Weighted cluster bounds for the periodic Anderson model on the two-leg ladder with flux π at n = 5/4

Spin-½ electrons move on an infinite one-dimensional lattice with sites A and B in each cell. Each site i also has a second orbital, labelled i′. Each cell's bonds, with the far end's cell offset in brackets, are of two types:
  α: A–A(1), with t = 1; B–B(1), with t = −1
  β (rungs): A–B, with t = 1
Each site has three bonds.

  H = −Σ_bonds t T_ij + Σ_sites [U₂ d_i′ + ε′ n_i′ − v T_ii′],

with T_ij = Σ_σ (c†_iσ c_jσ + h.c.), n_i = n_i↑ + n_i↓ and d_i = n_i↑ n_i↓. Here U₂ = 6, ε′ = −3 and v = 0.75. There are n = 5/4 electrons per site, or 5/2 per cell, and e is the ground-state energy per site. How well do clusters of 2 to 4 sites, and stars, bound e from below?

Bounds are rounded outwards (lower ones down, upper ones up), and levels are rounded down unless marked “about”. Unless stated otherwise, gaps and percentages come from the printed numbers.

Single bonds. Sharing each site's terms equally among its bonds writes H − μ Σ (n_i + n_i′), with μ = −2.8, as a sum of two-site operators h.
  α, 2 per cell: h = −T_12 − 0.25(T_11′ + T_22′) + 2(d_1′ + d_2′) − (1/15)(n_1′ + n_2′) + (14/15)(n_1 + n_2). With N = 0 to 8 electrons the lowest levels are 0, −19/60, −0.5823, −0.5665, −0.3337, 1.3002, 3.1510, 317/60 and 112/15.
  β, 1 per cell: the same h as α.
A cell has ⟨Σ (n_i + n_i′)⟩ = 2.5, so e ≥ [2 × (−0.5823) − 0.5823 − 2.8 × 2.5]/2 ≥ −4.3735.

Stars. Give each site its own terms, with μ = −2, and half of each of its bonds. Its neighbours then enter through a single orbital 2, with hopping ½√(Σt²).
  Σt² = 3 × 1², so h = −√0.75 T_12 − 0.75 T_11′ + 6 d_1′ − n_1′ + 2 n_1, with lowest levels 0, 0.625 − 0.125√217 ≥ −1.2164, −1.6284, −1.8047, 0.1030, 2.8149 and 8 for N = 0 to 6.
So e ≥ [2 × (−1.8047) − 2 × 2.5]/2 = −4.3047.

Upper bounds come from trial states. Uncorrelated sites, filled at random so as to minimize just the on-site terms, have energy about −3.2881. A Hartree–Fock state (local spins up to 0.44 per orbital, a net spin of 0.38 per site) gives e ≤ −3.7811. Matrix-product states of bond dimension 16, 40 and 100 give e ≤ −3.7673, −3.7937 and −3.8029. A gap is the distance from a lower bound to −3.8029, relative to the energy −3.2881 + 3.8029 = 0.5148 gained over the uncorrelated sites.

Anderson's clusters. Averaging a ground state over the lattice's symmetries keeps its energy and gives equivalent terms equal means. All sites are equivalent. Symmetries may change signs of c, so within a type a hopping on a bond of opposite t counts with a minus sign. So if a cluster operator h has the same total coefficient, for each type of term, as one cell of H − μ Σ (n_i + n_i′), then 2e − 2.5μ = ⟨h⟩, which is at least the lowest level λ of h over all sectors of particle number and Sᶻ. Each bound has its own best μ, and a cluster's means refer to a mixture of the lowest states of h with the right density. The table gives the lower bound on e when each total is shared equally, and when the shares are optimized. Sites are named by position, so B1 is site B of cell 1.
row | sites | shape | bonds | largest sector | equal weights | optimized | gap | seconds
(a) | A0 B0 A1 | path | 1α 1β | 400 | −4.3578 | −4.1902 | 75% | 0.6
(b) | A0 B0 A1 B1 | 4-ring | 2α 2β | 4900 | −3.9571 | −3.9571 | 30% | 9
(c) | A0 A1 B1 A2 | star | 2α 1β | 4900 | −4.2794 | −4.1046 | 59% | 11

Number the sites as listed, from 1. Row (a) has bonds α 13, β 12. In its certificate, at μ = −2.78, h is the sum over rows of the coefficient times the average of the operators.
operators | equal share | mean at equal shares (uncertified) | optimized coefficient, rounded
T_ii′, total −1.5:
  T_11′ | 1/3 | 0.88 | −0.7
  T_22′ | 1/3 | 0.48 | −0.28
  T_33′ | 1/3 | 0.73 | −0.52
d_i′, total 12:
  d_1′ | 1/3 | 0.005 | 6.25
  d_2′ | 1/3 | 0.001 | 1.8
  d_3′ | 1/3 | 0.004 | 3.95
n_i′, total −0.44:
  n_1′ | 1/3 | 0.60 | −0.36
  n_2′ | 1/3 | 0.91 | 0.01
  n_3′ | 1/3 | 0.67 | −0.09
n_i, total 5.56:
  n_1 | 1/3 | 0.77 | 2.89
  n_2 | 1/3 | 0.19 | 0.78
  n_3 | 1/3 | 0.62 | 1.89
The terms that leave no choice add −2 T_13 − T_12.
With 0, 1, 2, … electrons the lowest levels are about 0.00, −0.77, −1.34, −1.429, −1.431, −1.07, −0.10, 1.19, 3.07, 6.79, 11.16, 16.11, 22.24. The proved minimum gives e ≥ [−1.4309 − 2.78 × 2.5]/2 ≥ −4.1905. A separate certificate, not shown, has less rounded coefficients, and its own minimum over all particle numbers gives −4.1902. Equal weights let ⟨n_1⟩ exceed ⟨n_2⟩ by 0.58, and the optimum brings both to about 0.49.

Reweighting (a) gains 0.1676, or 30% of its gap at equal weights. By the unrounded bounds of separate runs, reweighting only n_i′ with n_i gives 93% of that gain, only T_ii′ gives 16% and only d_i′ gives 1%. Reweighting all but n_i′ with n_i gives 16%, all but T_ii′ gives 93% and all but d_i′ gives 98%.

The gap 0.3873 of (a) splits among the terms of H by the difference of their uncertified means (each T as on the first bond of its type):
term | coefficient per site | mean in the bound | in the best trial state | part of the gap
T_ii′ | −0.75 | 0.7342 | 0.6660 | 0.051
T_ij on α bonds | −1 | 0.9363 | 0.4832 | 0.453
T_ij on β bonds | −0.5 | 0.8841 | 0.3336 | 0.275
d_i′ | 6 | 0.0041 | 0.0059 | 0.011
n_i′ | −3 | 0.7618 | 0.8962 | −0.403

Result: −3.9571 ≤ e ≤ −3.8029, a gap of 30%. The lower bound comes from row (b), by a separate certificate that is not shown. The best mean-field energy found, −3.7811, is too high by 0.0218 to 0.1760.